Bounds on the width of the lowest band of a planar rotor in the potential −6 cos φ + cos 2φ − 4 cos 4φ

A planar rotor has H = (n − g)² + V in units of its rotational constant, with V = −6 cos φ + cos 2φ − 4 cos 4φ and n = −i d/dφ on functions of period 2π. A flux of g quanta threads its ring. Bound the width of the lowest band, Δ, which is the ground energy at g = ½ minus that at g = 0.

Bounds, including derived ones, are rounded outwards (lower ones down, upper ones up). The relative width of Δ's interval comes from the printed numbers.

Gauging g away makes ψ periodic at g = 0 and antiperiodic at g = ½. Let E₀ be the lowest periodic level, and E₊ and E₋ the lowest even and odd antiperiodic ones, so that Δ = min(E₊, E₋) − E₀. In z = cos φ, V = −32z⁴ + 34z² − 6z − 5. Each of these states has the sign of a known function G, so μₜ = ∫zᵗ Gψ dφ are moments of a positive measure (Handy and Bessis). Write (H − E)Gh = GR, with primes for d/dz. Then ∫GRψ = 0 for h = zᵗ is their recursion, and their Hankel minors are nonnegative.
For E₀, with G = 1 and μ₀ = 1:
  R = (z² − 1)h″ + zh′ + (−32z⁴ + 34z² − 6z − 5 − E)h
  −32μₜ₊₄ + 34μₜ₊₂ − 6μₜ₊₁ + [(t² − 5) − E]μₜ − t(t − 1)μₜ₋₂ = 0
  μ₄ = (−5 − E − 6μ₁ + 34μ₂)/32
  μ₅ = (−4μ₁ − Eμ₁ − 6μ₂ + 34μ₃)/32
  μ₆ = (−117 − 17E − 102μ₁ + 562μ₂ − 16Eμ₂ − 96μ₃)/512
  μ₂μ₄ − μ₃² = (−5μ₂ − Eμ₂ − 6μ₁μ₂ + 34μ₂² − 32μ₃²)/32 ≥ 0
For E₊, with G = cos(φ/2) and μ₀ = 1:
  R = (z² − 1)h″ + (2z − 1)h′ + (−32z⁴ + 34z² − 6z − 4.75 − E)h
  −32μₜ₊₄ + 34μₜ₊₂ − 6μₜ₊₁ + [0.25(4t² + 4t − 19) − E]μₜ − tμₜ₋₁ − t(t − 1)μₜ₋₂ = 0
  μ₄ = (−19 − 4E − 24μ₁ + 136μ₂)/128
  μ₅ = (−4 − 11μ₁ − 4Eμ₁ − 24μ₂ + 136μ₃)/128
  μ₆ = (−451 − 68E − 536μ₁ + 2392μ₂ − 64Eμ₂ − 384μ₃)/2048
  μ₂μ₄ − μ₃² = (−19μ₂ − 4Eμ₂ − 24μ₁μ₂ + 136μ₂² − 128μ₃²)/128 ≥ 0
For E₋, with G = sin(φ/2) and μ₀ = 1:
  R = (z² − 1)h″ + (2z + 1)h′ + (−32z⁴ + 34z² − 6z − 4.75 − E)h
  −32μₜ₊₄ + 34μₜ₊₂ − 6μₜ₊₁ + [0.25(4t² + 4t − 19) − E]μₜ + tμₜ₋₁ − t(t − 1)μₜ₋₂ = 0
  μ₄ = (−19 − 4E − 24μ₁ + 136μ₂)/128
  μ₅ = (4 − 11μ₁ − 4Eμ₁ − 24μ₂ + 136μ₃)/128
  μ₆ = (−451 − 68E − 280μ₁ + 2392μ₂ − 64Eμ₂ − 384μ₃)/2048
  μ₂μ₄ − μ₃² = (−19μ₂ − 4Eμ₂ − 24μ₁μ₂ + 136μ₂² − 128μ₃²)/128 ≥ 0

An h with R > 0 contradicts this, and so excludes E. For G = 1 and E = −4.4,
  h = −z⁸ + z⁶ − z⁵ − 0.5z⁴ + 0.2z³ − 0.56z − 0.14
  h′ = −8z⁷ + 6z⁵ − 5z⁴ − 2z³ + 0.6z² − 0.56
  h″ = −56z⁶ + 30z⁴ − 20z³ − 6z² + 1.2z
  R = 32z¹² − 66z¹⁰ + 38z⁹ − 13.4z⁸ − 46.4z⁷ + 80.4z⁶ + 3.32z⁵ − 34.42z⁴ + 2.64z³ + 4.6z² − 0.584z + 0.084
R is positive for −1 < z < 1, with minimum 0.011 at z ≈ 0.952. Here h changes sign at z ≈ −0.258. Kept only where h < 0, so that hR < 0, the test function is a trial state of energy below E, so E₀ < −4.4.
For G = cos(φ/2) and E = −5,
  h = z⁶ − 0.2z + 0.73
  h′ = 6z⁵ − 0.2
  h″ = 30z⁴
  R = −32z¹⁰ + 34z⁸ − 6z⁷ + 42.25z⁶ + 0.4z⁵ − 53.36z⁴ − 6.8z³ + 26.02z² − 4.83z + 0.3825
R is positive for −1 < z < 1, with minimum 0.035 at z ≈ 0.778. As h > 0 too, the local energy E + R/h exceeds E, and E₊ > −5 (Barta).
The table has the best bounds found as more moments are used, each with an exactly checked h. Diagonalization guides the search for E.

moments up to | E₀ | E₊ | E₋ | Δ | seconds
z⁴ | [−9.1, 8.7] | [−8.8, 8.8] | [−8.8, 8.9] | ≤ 17.9 | 0.1
z⁶ | [−7.9, 0.3] | [−7.0, 0.2] | [−5.5, 2.2] | ≤ 8.1 | 0.1
z⁸ | [−5.6, −1.5] | [−5.4, −2.2] | [−2.3, 1.1] | ≤ 3.4 | 0.1
z¹⁰ | [−4.93, −4.09] | [−4.82, −4.20] | [−1.41, −0.88] | ≤ 0.73 | 0.2
z¹² | [−4.62, −4.45] | [−4.586, −4.48] | [−1.26, −1.04] | ≤ 0.14 | 0.2
z¹⁶ | [−4.5431, −4.5397] | [−4.5423, −4.5404] | [−1.1414, −1.1368] | ≤ 0.0027 | 0.3
z²⁰ | [−4.541413, −4.541377] | [−4.541367, −4.541348] | [−1.138991, −1.138940] | [0.000010, 0.000065] | 0.4
z²⁴ | [−4.54139518, −4.54139494] | [−4.54135772, −4.54135761] | [−1.13896410, −1.13896377] | [0.00003722, 0.00003757] | 0.7
z²⁸ | [−4.5413950612, −4.5413950601] | [−4.5413576649, −4.5413576643] | [−1.1389639264, −1.1389639249] | [0.0000373952, 0.0000373969] | 1

The last interval for Δ has a width of 4.5×10⁻⁵ times its midpoint. At g = ½ the ground state is even about φ = 0 in this gauge, and the first excitation energy lies in [3.4023937379, 3.4023937400].

The same method gives Δ as the moment of inertia is scaled, with V and the unit of energy kept. The factors 2 and 3 were not tried, as diagonalization gives too small a Δ there.

factor | Δ
0.5 | [0.0032131, 0.0032154]
1 | [0.0000373952, 0.0000373969]